Bounds on the strength of the ³Bu → ³Ag line of triplet tetramethyleneethane

Tetramethyleneethane, C₆H₈, is the planar all-trans zigzag CH₂–C(CH₂)–C(CH₂)–CH₂, numbered 1 to 4 in that order, with C5 on C2 and C6 on C3. Its chain bonds lie in the yz plane at ±30° to +y, with the even atoms towards +z, and all its angles are 120°. Its bonds, and their symmetric copies, are C1–C2 = 1.40, C2–C3 = 1.53, C2–C5 = 1.40 and C–H = 1.09 Å. Ĥ is the Coulomb Hamiltonian of 6 π electrons (38 more are frozen) in 6 orbitals: π₁² π₂² π₃¹ π₄¹ of Hartree–Fock (ROHF) in cc-pVDZ, and the 2 virtual π combinations closest to the STO-3G space. Its rounded integrals define a finite-basis problem, not the continuum one. Energies are in mEh, with totals counted from E(ROHF) = −231.740 Eh. The spin-averaged Fock levels are π₁ −466 (30% each on C2 and C3), π₂ −359 (19% each on C2 and C3), π₃ −117, π₄ −91, π₅ 266 (20% each on C2 and C3) and π₆ 419 (31% each on C2 and C3). Percentages are uncertified weights of orbitals on atoms and, below, of vectors in excitations i → a of the ROHF determinant (only the largest are listed). The active orbitals are then relaxed to minimize the mean energy of the two states below (CASSCF), and keep their names.

ψ₀ is the lowest of 99 ³Bu states and ψ₁ the lowest of 90 ³Ag states (in C₂h), ω above it. Bound T = |⟨ψ₁|Σy|ψ₀⟩|, with the sum over electrons, in bohr, and this component's oscillator strength f = ⅔ωT² (ω in Eh), given sharp floors under the next level of each symmetry. The trial pairs φ₀, φ₁ start from the determinant with ROHF's occupations and its best combination of single excitations (rank 0/1), and are improved by the Ritz method in their Krylov spaces. Bounds are rounded outwards. Widths are taken from the printed bounds; other table entries, intermediate steps and diagnostics use unrounded values.

As an exception, the bounds on f come from the printed ones on T and ω. The sines s₀ and s₁ and the margin e are rounded up, and the percentage after “at least” down.

ψ₁ is 34% π₂ → π₄, 30% π₃ → π₅ and 10% π₁ → π₃. The second levels, rounded down and proved by untimed Cholesky factorizations, are β = 19 for ³Bu (39% π₂ → π₃) and 140 for ³Ag (24% π₂ → π₅). Filling the highest eigenvalues of y in these orbitals, 3.62, 1.25, 1.25 and −1.25, with 6 electrons gives ‖Σy‖ ≤ 9.8.

A trial state with mean energy E and spread σ is within an angle tan θ ≤ σ/(β − E) of its target; call the resulting sines s₀ and s₁. Let t = |⟨φ₁|Σy|φ₀⟩|, and let Δ_j = √(‖Σy φ_j‖² − t²) be the size of whatever else the operator makes of φ_j. Splitting each ψ along and across its φ, Cauchy–Schwarz puts T within e = s₁Δ₀ + s₀Δ₁ + s₀s₁‖Σy‖ of t cos θ₀ cos θ₁.

At Krylov 12, tan θ₀ ≤ 0.02958/(19 + 80.0851) and tan θ₁ ≤ 0.09819/(140 − 32.3223), so s₀ = 0.000299 and s₁ = 0.000912. There t = 0.06437, Δ₀ = 1.71 (50% π₂ → π₅ and 11% π₃ → π₅) and Δ₁ = 1.69 (14% π₄ → π₅ and 12% π₁ π₂ → π₃ π₅). So e = 0.000912×1.71 + 0.000299×1.69 + 0.000299×0.000912×9.8 ≈ 0.00207, and T lies between 1.0000×0.06437 − e and 0.06437 + e, in [0.0623, 0.0665]. Temple's corrections σ²/(β − E) are 8.83×10⁻⁶ and 8.95×10⁻⁵, which put ω in [112.407, 112.408] about E₁ − E₀ = 112.4074.
trial pair | dimensions | ms | t | Δ₀ | Δ₁ | s₀ | s₁ | T | ω | f
rank 0/1 | 1/10 | 0.3 | 0.1274 | 2.27 | 2.35 | 0.997 | 0.994 | [0, 15] | [−1524, 2690] | ≤ 410
Krylov 2 | 2/2 | 0.3 | 0.09133 | 1.87 | 1.97 | 0.744 | 0.735 | [0, 8.3] | [9, 224] | [0, 11]
Krylov 4 | 4/4 | 0.6 | 0.07372 | 1.70 | 1.70 | 0.130 | 0.185 | [0, 0.85] | [109.1, 114.6] | [0, 0.056]
Krylov 6 | 6/6 | 0.9 | 0.06934 | 1.71 | 1.67 | 0.0556 | 0.0617 | [0, 0.31] | [112.04, 112.77] | [0, 0.0073]
Krylov 8 | 8/8 | 1 | 0.06551 | 1.71 | 1.68 | 0.0106 | 0.0215 | [0, 0.13] | [112.365, 112.427] | [0, 0.0013]
Krylov 12 | 12/12 | 2 | 0.06437 | 1.71 | 1.69 | 0.000299 | 0.000912 | [0.0623, 0.0665] | [112.407, 112.408] | [0.000290, 0.000332]
Krylov 16 | 16/16 | 2 | 0.06447 | 1.71 | 1.69 | 1.28×10⁻⁵ | 7.97×10⁻⁵ | [0.06431, 0.06463] | [112.407, 112.408] | [0.000309, 0.000314]

At Krylov 16, 86% of e comes from the upper state's angle alone; the upper state is 108 below its β, and the lower one 99. T's interval, of first order in the errors, is 0.50% of its middle wide, while ω's, of second order, is 0.00089%. This space has no diffuse or outer correlating orbitals, so the real line can lie far from the model's. The starting pair gives f = 0.00123, at least 291% too high.